The ground-state spin of Fe₉ as a strip of 7 edge-sharing triangles

All 9 sites are Fe³⁺ (s = 5/2). H = Σ J Sᵢ·Sⱼ over 15 bonds (model values, cm⁻¹):
J = 50 on 2–4, 6–8
J = 40 on 1–3, 3–5, 4–6, 5–7, 7–9
J = 20 on 1–2, 2–3, 3–4, 4–5, 5–6, 6–7, 7–8, 8–9
Without diagonalizing, which total spin from 1/2 to 45/2 has the least energy E(S)? M is the total Sᶻ.

Bounds are rounded outwards (lower ones down, upper ones up) unless marked “about”. Differences and the percentage come from the printed bounds.

Lieb–Mattis fails on the loop 1–2–3–1, with its 3 antiferromagnetic bonds. A best collinear state turns 2, 3, 6, 7 down and frustrates 2–3, 4–5, 6–7, 8–9, for an energy −2875 + 2×500 = −1875 and |M| = 5/2.

S(A) sums the spins on the sites A, and a ⊗ b → c gives the sizes of two spins and of their sum. In a coupled state Sᵢ acts as gᵢS(A) (projection theorem), with g = 1 at first. Joining A to B adds the energy K times the product S(A)·S(B), where K = Σ J gᵢgⱼ over the bonds between them:
  Align S(1,5) to 5: g = 1/2.
  Align S(2,6) to 5: g = 1/2.
  Align S(4,8) to 5: g = 1/2.
  S(1,5) with S₃, 5 ⊗ 5/2 → 5/2: product (8.75 − 30 − 8.75)/2 = −15, K = 2×40×(1/2) = 40, energy −600; g scales by (30 − 15)/8.75 = 12/7 and −5/7.
  S(1,3,5) with S₉, 5/2 ⊗ 5/2 → 5: product (30 − 8.75 − 8.75)/2 = 6.25, K = 0, energy 0; g scales by 1/2 and 1/2.
  S(2,6) with S(4,8), 5 ⊗ 5 → 0: product (0 − 30 − 30)/2 = −30, K = 2×50×(1/2)×(1/2) + 40×(1/2)×(1/2) = 35, energy −1050.
  S(1,3,5,9) with S₇, 5 ⊗ 5/2 → 5/2: product (8.75 − 30 − 8.75)/2 = −15, K = 40×(3/7) + 40×(1/2) = 260/7, energy −3900/7.
So min E ≤ −600 − 1050 − 3900/7 = −15450/7, with S = 5/2 carried by S(1,3,5,7,9). A matrix-product state certifies E(3/2) ≤ −2344.9. Any sector with a lower bound above that is out.

Split H − 170M into solvable pieces, whose minima add up to a lower bound. M′ is a piece's own M:
  5 S₁·S₃ − 15M′ is least at 5/2 ⊗ 5/2 → 2: 5×(−5.75) − 15×2 = −58.75; likewise S₇·S₉
  50 S₂·S₄ − 100M′ is least at 5/2 ⊗ 5/2 → 1: 50×(−7.75) − 100×1 = −487.5; likewise S₆·S₈
  40 S₄·S₆ − 40M′ is least at 5/2 ⊗ 5/2 → 0: 40×(−8.75) − 40×0 = −350
  15 S₃·S(1,5) − 55M′ is least at 5/2 ⊗ 5 → 7/2: 15×(−11.5) − 55×(7/2) = −365; likewise S₇·S(5,9)
  5 S₅·S(3,7) is least at 5/2 ⊗ 5 → 5/2: 5×(−15) = −75
  10 S(1,2,3)² − 70M′ is least at spin 5/2: 10×8.75 − 70×(5/2) = −87.5; likewise S(7,8,9)²
  10 S(3,4,5)² − 30M′ is least at spin 1/2: 10×0.75 − 30×(1/2) = −7.5; likewise S(5,6,7)²
Bonds in several pieces get their full J: 20 + 15 + 5 = 40 on 1–3, 3–5 (and bonds equivalent by symmetry). The pieces' fields total 70 + 55 + 15 = 140 on 1, 9; 100 + 70 = 170 on 2, 8; 70 + 55 + 30 + 15 = 170 on 3, 7; 100 + 40 + 30 = 170 on 4, 6; 2×55 + 2×30 = 170 on 5. The field missing on single spins costs at most 2×30×(5/2) = 150. Subtract the squares' s(s+1) terms, 1050. The sum is −2×58.75 − 2×487.5 − 350 − 2×365 − 75 − 2×87.5 − 2×7.5 − 150 − 1050 = −3637.5, so at M = S, E(S) ≥ −3637.5 + 170S. That reaches −2344.9 at S ≈ 7.60, and excludes S ≥ 17/2.

A moment bound minimizes ⟨H⟩ requiring only ⟨O†O⟩ ≥ 0 for spin polynomials O of a given degree (at degree 3, scalars and vectors on connected sites), and that S² acts as S(S+1) in the moments used. Optimality adds two facts about a sector's lowest state: ⟨[H, Sᵢ·Sⱼ×Sₖ]⟩ = 0, and ⟨[O, [H, O]]⟩ ≥ 0 for O = Σ c Sᵢ·Sⱼ. Certified bounds on E(S) (costs are for S = 3/2), with a dash where one wasn't run:
S | multiplets | degree 1 (20 moments, <0.1 s) ≥ | degree 2 (366, 0.2 s) ≥ | + optimality (366, 0.4 s) ≥ | + degree 3 (1839, 4 s) ≥ | trial ≤
1/2 | 26,775 | −2757.1 | −2353.6 | −2350.9 | −2339.2 | −2336.7
3/2 | 50,904 | −2771.5 | −2363.5 | −2360.7 | −2348.3 | −2344.9
5/2 | 70,146 | −2762.7 | −2349.9 | −2346.4 | −2333.8 | −2329.8
7/2 | 83,000 | −2730.9 | −2310.2 | – | – | –
9/2 | 88,900 | −2674.7 | −2244.7 | – | – | –
11/2 | 88,200 | −2592.1 | −2151.4 | – | – | –
13/2 | 82,005 | −2480.8 | −2032.5 | – | – | –
15/2 | 71,904 | −2344.1 | −1891.9 | – | – | –
The spins not listed are already excluded.

Degree 1 removes S = 15/2; degree 2 removes S = 7/2 to 13/2; optimality removes none; degree 3 removes S = 1/2 and 5/2. E(3/2) is enclosed to 3.4 cm⁻¹ (0.14% of 2344.9). So the ground state has S = 3/2, and not the collinear 5/2. The lowest level of another spin lies between −2339.2 + 2344.9 = 5.7 and −2336.7 + 2348.3 = 11.6 cm⁻¹ higher. In H − hM, no higher spin crosses before h = −2333.8 + 2344.9 = 11.1 cm⁻¹, about 12 T at g = 2 (0.9337 cm⁻¹ per tesla).

Uncertified mean ⟨Sᶻᵢ⟩ at M = S = 3/2 in the last relaxation (trial state in brackets): 1.26 (1.26) on {1,9}, 0.08 (0.07) on {2,8}, −1.34 (−1.34) on {3,7}, −0.04 (−0.04) on {4,6}, 1.58 (1.58) on {5}. Over all sites they add up to M, apart from rounding.